Weighted clusters for a compass–Γ-type model on a 2/5-depleted body-centred cubic lattice, K = (1, 1, 1), Γ = −0.3

Spins 1/2 with Pauli matrices σ = (X, Y, Z) sit on an infinite body-centred cubic lattice with 2/5 of its sites removed. Its 3D cell has three sites (A, B1, B2), and B2(0,1,0) is B2 shifted by (0,1,0) cells. Each cell's seven bonds form three symmetry classes:
class 1, K₁ = 1: x-bonds A–B1, A–B2(0,1,0); z-bonds A–B1(0,−1,0), A–B2 (making one-dimensional strands)
class 2, K₂ = 1: y-bonds A–B1(1,0,0), A–B2(−1,0,0) (making three-site paths)
class 3, K₃ = 1: y-bond B1–B2(−1,0,−1) (making dimers)
H = Σ K σᵞᵢσᵞⱼ + Γ Σ (σᵅᵢσᵝⱼ + σᵝᵢσᵅⱼ) counts each bond once, with Γ = −0.3. Here γ is the bond's own axis, and α and β are the other two. Bound the ground-state energy per site, e.

Bounds are rounded outwards (lower ones down, upper ones up). Gaps and percentages come from the printed numbers.

Let k₁, k₂, k₃ be the means of ⟨σᵞσᵞ⟩ over each class and g₁, g₂, g₃ those of ⟨σᵅσᵝ + σᵝσᵅ⟩ over each class. Then e = (4/3)k₁ + (2/3)k₂ + (1/3)k₃ − 0.4 g₁ − 0.2 g₂ − 0.1 g₃. A symmetry that permutes the bonds' axes permutes X, Y and Z with them, by a rotation that includes time reversal if the permutation is odd. One bond is diagonal in Bell states, with levels −1, −1, 1.6, 0.4. Term by term, e ≥ −(7/3) × 1 > −2.3334.

Any state bounds e from above. These repeat a unit along the given cell vectors, perhaps with commuting or disjoint gates on top, so that interval arithmetic can evaluate them on the infinite lattice.
optimized unit | repeated by | e ≤
six unentangled spins | (1,0,0) (0,1,2) (0,1,0) | −1.1235
six spins with 14 commuting gates exp(−iθSᶻSᶻ), one a bond, in local axes | (1,0,0) (0,1,2) (0,1,0) | −1.2218
two 12-site clusters | (2,1,0) (1,2,2) (0,2,0) | −1.1957
two 12-site clusters joined by four 4-site, two 3-site and one 2-site gate | (2,2,0) (1,−1,0) (0,1,2) | −1.2144

For Anderson's cluster bound, spread one cell's total couplings, 4 for k₁, 2 for k₂, 1 for k₃, −1.2 for g₁, −0.6 for g₂ and −0.3 for g₃, over the matching terms in a cluster, to make an operator W. Averaged over its symmetry copies, ⟨W⟩ = 3e in the ground state, so e ≥ λ/3 for its lowest eigenvalue λ. The weights can be tuned, and other terms added with weights that cancel over equivalent places, since neither changes that average. These are four of 28 clusters tried with tuned weights, each the best trade-off of bound and simplicity in its size range, except III, picked as a weaker contrast:
I, B1 with its four neighbours and one further site: B1, A(−1,0,0), B2(−1,0,−1), A, A(0,1,0), B2(0,1,0)
II, B1 with its four neighbours and three further sites: B1, A(−1,0,0), B2(−1,0,−1), A, A(0,1,0), B2(0,1,0), B2(−1,0,0), B2(−1,1,0)
III, a class-3 bond with its six neighbours: B1, B2(−1,0,−1), A(−1,0,0), A(0,0,−1), A, A(0,1,0), A(−1,0,−1), A(−1,−1,−1)
IV, a square with six of its twelve neighbours: A, B1, A(−1,0,0), B2(−1,0,0), B1(0,−1,0), B2(−1,1,0), A(0,1,0), A(−1,−1,0), B1(0,0,1), B2(−1,0,−1)

The table has certified lower bounds on e, with the number of free weights in brackets. The gap is from a row's best bound to the best trial state's energy, relative to that energy's magnitude, 1.2218.
cluster | sites | bonds by class | equal weights | tuned weights | added pair terms | gap | seconds
I | 6 | 4+1+1 | −1.7242 | −1.5752 (2) | −1.4937 (15) | 22% | 0.2
II | 8 | 6+3+1 | −1.5066 | −1.4211 (6) | −1.3948 (38) | 14% | 1
III | 8 | 4+2+1 | −1.5502 | none free | −1.4360 (8) | 18% | 0.2
IV | 10 | 6+4+2 | −1.4635 | −1.3870 (6) | not run | 14% | 4
On IV, tuned weights close 32% of the gap from −1.4635.

Number the sites of IV from 1 to 10. Each row's terms share its weight evenly.
for | terms | equal weight | mean in a ground state of that W | tuned weight
k₁ | 1–2, 3–4 | 4/3 | −0.334 | 2.17
k₁ | 1–5, 3–6 | 4/3 | −0.751 | 0.63
k₁ | 2–7, 4–8 | 4/3 | −0.613 | 1.2
k₂ | 1–4, 2–3 | 1 | −0.456 | 1.73
k₂ | 5–8, 6–7 | 1 | −0.545 | 0.27
k₃ | 2–10, 4–9 | 1 | −0.633 | 1
g₁ | 1–2, 3–4 | −0.4 | 0.178 | −0.77
g₁ | 1–5, 3–6 | −0.4 | 0.113 | −0.18
g₁ | 2–7, 4–8 | −0.4 | 0.156 | −0.25
g₂ | 1–4, 2–3 | −0.3 | 0.357 | −0.37
g₂ | 5–8, 6–7 | −0.3 | 0.422 | −0.23
g₃ | 2–10, 4–9 | −0.3 | 0.268 | −0.3
Equal weights let k₁ be −0.751 on 1–5 but −0.334 on the equivalent 1–2. Tuning gives these two terms the weights 0.32 and 1.1, and both means become −0.454 in a mixture of the tuned W's lowest states. With these rounded weights, interval Cholesky factorization proves W ≥ −4.1610, so e ≥ −1.3870.

So −1.3870 ≤ e ≤ −1.2218, which is 0.0983 to 0.2635 below the unentangled state's −1.1235. Diagonalizing 12 sites with periods (2,2,0) (1,0,1) (0,1,1) gives an uncertified −1.2273.
uncertified mean | optimum of cluster IV | best trial state | difference × coefficient in e
k₁ | −0.4540 | −0.2147 | 0.3191
k₂ | −0.6160 | −0.8038 | −0.1252
k₃ | −0.6963 | −0.8750 | −0.0596
g₁ | 0.2223 | 0.3244 | −0.0408
g₂ | 0.1646 | −0.0811 | 0.0491
g₃ | 0.1705 | −0.0552 | 0.0226
The last column adds up to 0.1652, which is cluster IV's gap.

Retuning cluster II, without added terms, at other values of Γ gives these bounds, beside some of its uncertified means:
Γ | e ≥ | g₁ | g₂ | g₃
−0.9 | −1.9751 | 0.28 | 0.99 | 0.81
−0.7 | −1.7490 | 0.19 | 0.78 | 0.75
−0.5 | −1.5596 | 0.17 | 0.60 | 0.61
−0.1 | −1.3282 | 0.15 | 0.18 | 0.13
0.1 | −1.3346 | −0.23 | −0.22 | −0.13
0.5 | −1.6665 | −0.42 | −0.59 | −0.38
Used as a trial state at another Γ, the original ground state has energy e + ((4/3)g₁ + (2/3)g₂ + (1/3)g₃)(Γ + 0.3), which can't be below that row's bound. Since e ≤ −1.2218, Γ = 0.1 gives (4/3)g₁ + (2/3)g₂ + (1/3)g₃ ≥ (−1.3346 + 1.2218)/0.4 ≥ −0.282 and Γ = −0.9 gives (4/3)g₁ + (2/3)g₂ + (1/3)g₃ ≤ (−1.9751 + 1.2218)/(−0.6) ≤ 1.256.